Ground-state bootstrap of a soft mode with two components

On the whole of ℝ², with ħ = 1, H = ½(p_x² + p_y²) + V and
  V = 0.25(x² + y²) + 0.25(x² + y²)² + 3x²y² + 0.1(x² + y²)³ − 2x.
Bound the ground energy E₀ on both sides.

Bounds, including derived ones, are rounded outwards (lower ones down, upper ones up). Widths, growth factors and percentages come from the printed numbers, and keep two significant digits.

Expanded, V = 0.1x⁶ + 0.3x⁴y² + 0.3x²y⁴ + 0.1y⁶ + 0.25x⁴ + 3.5x²y² + 0.25y⁴ + 0.25x² + 0.25y² − 2x. The ground state is invariant under y → −y. The partial derivatives of V are
  V_x = 0.6x⁵ + 1.2x³y² + 0.6xy⁴ + x³ + 7xy² + 0.5x − 2
  V_y = 0.6x⁴y + 1.2x²y³ + 0.6y⁵ + 7x²y + y³ + 0.5y
Stationarity, ⟨[H, O]⟩ = 0, gives
  O = xp_x: ⟨p_x²⟩ = 0.6⟨x⁶⟩ + 1.2⟨x⁴y²⟩ + 0.6⟨x²y⁴⟩ + ⟨x⁴⟩ + 7⟨x²y²⟩ + 0.5⟨x²⟩ − 2⟨x⟩
  O = yp_y: ⟨p_y²⟩ = 0.6⟨x⁴y²⟩ + 1.2⟨x²y⁴⟩ + 0.6⟨y⁶⟩ + 7⟨x²y²⟩ + ⟨y⁴⟩ + 0.5⟨y²⟩
  O = p_x: 0.6⟨x⁵⟩ + 1.2⟨x³y²⟩ + 0.6⟨xy⁴⟩ + ⟨x³⟩ + 7⟨xy²⟩ + 0.5⟨x⟩ − 2 = 0
So E₀ = ⟨ε⟩, with ε = 0.4x⁶ + 1.2x⁴y² + 1.2x²y⁴ + 0.4y⁶ + 0.75x⁴ + 10.5x²y² + 0.75y⁴ + 0.5x² + 0.5y² − 3x.

Every state has ⟨O†O⟩ ≥ 0, and the ground state also has ⟨O†[H, O]⟩ ≥ 0, as O cannot lower its energy. For O = ∂_x + W, with a polynomial W, these are ⟨P⟩ ≥ 0 and ⟨N⟩ ≥ 0, where
  P = xV_x + W² − W_x, N = ½V_xx − 2WV_x + 0.5|∇W|², and likewise in the other variables.

From below:
  O = ∂_x − 1 + 1.4x + 0.2x² + 0.2y² + 0.2x³ + 0.6xy²: P₁ = 0.64x⁶ + 1.44x⁴y² + 0.96x²y⁴ + 0.08x⁵ + 0.32x³y² + 0.24xy⁴ + 1.6x⁴ + 8.76x²y² + 0.04y⁴ + 0.16x³ − 0.64xy² + 1.46x² − y² − 5.2x − 0.4
  O = ∂_y + 1.4y + 0.8xy + 0.6x²y + 0.1y³: P₂ = 0.96x⁴y² + 1.32x²y⁴ + 0.61y⁶ + 0.96x³y² + 0.16xy⁴ + 9.32x²y² + 1.28y⁴ + 2.24xy² − 0.6x² + 2.16y² − 0.8x − 1.4
  ε − 0.516P₁ − 0.489P₂ + 0.007V_x = 0.06976x⁶ − 0.01248x⁴y² + 0.05916x²y⁴ + 0.10171y⁶ − 0.03708x⁵ − 0.62616x³y² − 0.19788xy⁴ − 0.0756x⁴ + 1.42236x²y² + 0.10344y⁴ − 0.07556x³ − 0.71612xy² + 0.04004x² − 0.04024y² + 0.0779x + 0.877
This equals 0.851 + Σ vᵀGv, where the positive pivots of G's Gaussian elimination show that it is a sum of squares:
  v = (xy², x³, y², x², x, 1), G = [0.30436, −0.12084, −0.29254, −0.03069, 0.158, 0.06998; −0.12084, 0.06976, 0.10391, −0.01854, −0.06501, −0.01849; −0.29254, 0.10391, 0.30524, 0.05693, −0.15974, −0.07987; −0.03069, −0.01854, 0.05693, 0.05442, −0.01929, −0.02455; 0.158, −0.06501, −0.15974, −0.01929, 0.08914, 0.03895; 0.06998, −0.01849, −0.07987, −0.02455, 0.03895, 0.026], pivots ≈ 0.30, 0.022, 0.017, 0.0020, 0.0013, 0.0027
  v = (y³, x²y, xy, y), G = [0.10171, −0.1226, 0.1936, −0.1009; −0.1226, 0.2292, −0.3863, 0.1592; 0.1936, −0.3863, 0.6741, −0.2683; −0.1009, 0.1592, −0.2683, 0.1195], pivots ≈ 0.10, 0.081, 0.018, 3.1×10⁻⁴
Hence E₀ ≥ 0.851.

From above:
  O = ∂_x + 3.1x: N₃ = −3.72x⁶ − 7.44x⁴y² − 3.72x²y⁴ − 4.7x⁴ − 41.6x²y² + 0.3y⁴ − 1.6x² + 3.5y² + 12.4x + 5.055
  O = ∂_y + 3y: N₄ = −3.6x⁴y² − 7.2x²y⁴ − 3.6y⁶ + 0.3x⁴ − 40.2x²y² − 4.5y⁴ + 3.5x² − 1.5y² + 4.75
  −ε − 0.2N₃ − 0.2N₄ − 0.3V_x = 0.344x⁶ + 1.008x⁴y² + 0.984x²y⁴ + 0.32y⁶ − 0.18x⁵ − 0.36x³y² − 0.18xy⁴ + 0.13x⁴ + 5.86x²y² + 0.09y⁴ − 0.3x³ − 2.1xy² − 0.88x² − 0.9y² + 0.37x − 1.361
This equals −2.04 + Σ vᵀGv:
  v = (x³, y², x², x, 1), G = [0.344, 0.059, −0.09, −0.332, −0.003; 0.059, 0.718, 0.683, −0.259, −0.6775; −0.09, 0.683, 0.794, −0.147, −0.671; −0.332, −0.259, −0.147, 0.462, 0.185; −0.003, −0.6775, −0.671, 0.185, 0.679], pivots ≈ 0.34, 0.71, 0.081, 0.069, 0.029
  v = (y³, x²y, xy, y), G = [0.32, 0.492, −0.09, −0.314; 0.492, 1.008, −0.239, −0.473; −0.09, −0.239, 5.44, −0.791; −0.314, −0.473, −0.791, 0.455], pivots ≈ 0.32, 0.25, 5.4, 0.0039
Hence E₀ ≤ 2.04.

Give weight 1 to x and y and weight 3 to each momentum. Both conditions, for all O up to a total weight, and stationarity, for products of two such O, form a semidefinite program in the moments. Its least and greatest ⟨H⟩ bound E₀, and its duals are checked exactly. The width between the bounds is relative to the zero-point energy, E₀ − min V ≈ 2.33.

constraints | free moments | lower | upper | width | seconds
⟨V⟩ with position moments only | 15 | −1.4008 | none | — | 0.02
weight 3, without ⟨O†[H, O]⟩ ≥ 0 | 14 | 0.863 | none | — | 0.02
weight 3 (12 operators) | 19 | 0.863 | 1.70 | 0.36 | 0.05
weight 4 (21 operators) | 34 | 0.9288 | 0.945 | 0.0070 | 0.1
weight 5 (33 operators) | 52 | 0.93255 | 0.93325 | 3.0×10⁻⁴ | 0.3
weight 6 (51 operators) | 70 | 0.9328536 | 0.932894 | 1.7×10⁻⁵ | 1
weight 7 (75 operators) | 97 | 0.93285639 | 0.93285642 | 1.3×10⁻⁸ | 3

Trial states give E₀ ≤ 0.985 (Hartree product) and E₀ ≤ 0.93285641 (44 oscillator states a variable). The bootstrap's upper bound passes the first at weight 4.

With constraints left out at weight 5, each bound's distance from the opposite end of the best interval, [0.93285639, 0.93285641], grows by the factor in brackets:

restriction | lower | upper
momenta appear in no product | 0.9297 (×10) | 1.27 (×860)
⟨O†[H, O]⟩ ≥ 0 only to weight 4, stationarity kept | 0.93226 (×1.9) | 0.9348 (×4.9)
⟨O†O⟩ only to weight 4 | 0.9307 (×7.0) | 0.9367 (×9.8)
no O of weight 5 acts on x | 0.9301 (×9.0) | 0.9413 (×21)
no O of weight 5 acts on y | 0.9304 (×8.0) | 0.9388 (×15)

The same constraints bound other means. The further columns are uncertified.

mean of | certified at weight 5 | a loose optimum at weight 3, without ⟨O†[H, O]⟩ ≥ 0 | Hartree product state
x | [0.52276, 0.52364] | 0.49 | 0.51
x² | [0.50657, 0.50736] | 0.51 | 0.49
y² | [0.22974, 0.23039] | 0.27 | 0.21
x²y² | [0.09243, 0.09274] | 0.060 | 0.10
x⁴ | [0.57550, 0.57646] | 0.58 | 0.53
p_x² | [1.1268, 1.1279] | 1.06 | 1.13

The covariance of x² and y² is in [−0.02447, −0.02363], so they are anticorrelated. A Gaussian with variances 0.21 and 0.21, centred at (0.5, 0), gives E₀ ≤ 1.0057, above the best upper bound by 3.1% of the zero-point energy. The harmonic approximation min V + ½Σω, with min V ≈ −1.401 and ω ≈ 2.49, 2.80, gives 1.244, which is provably too high.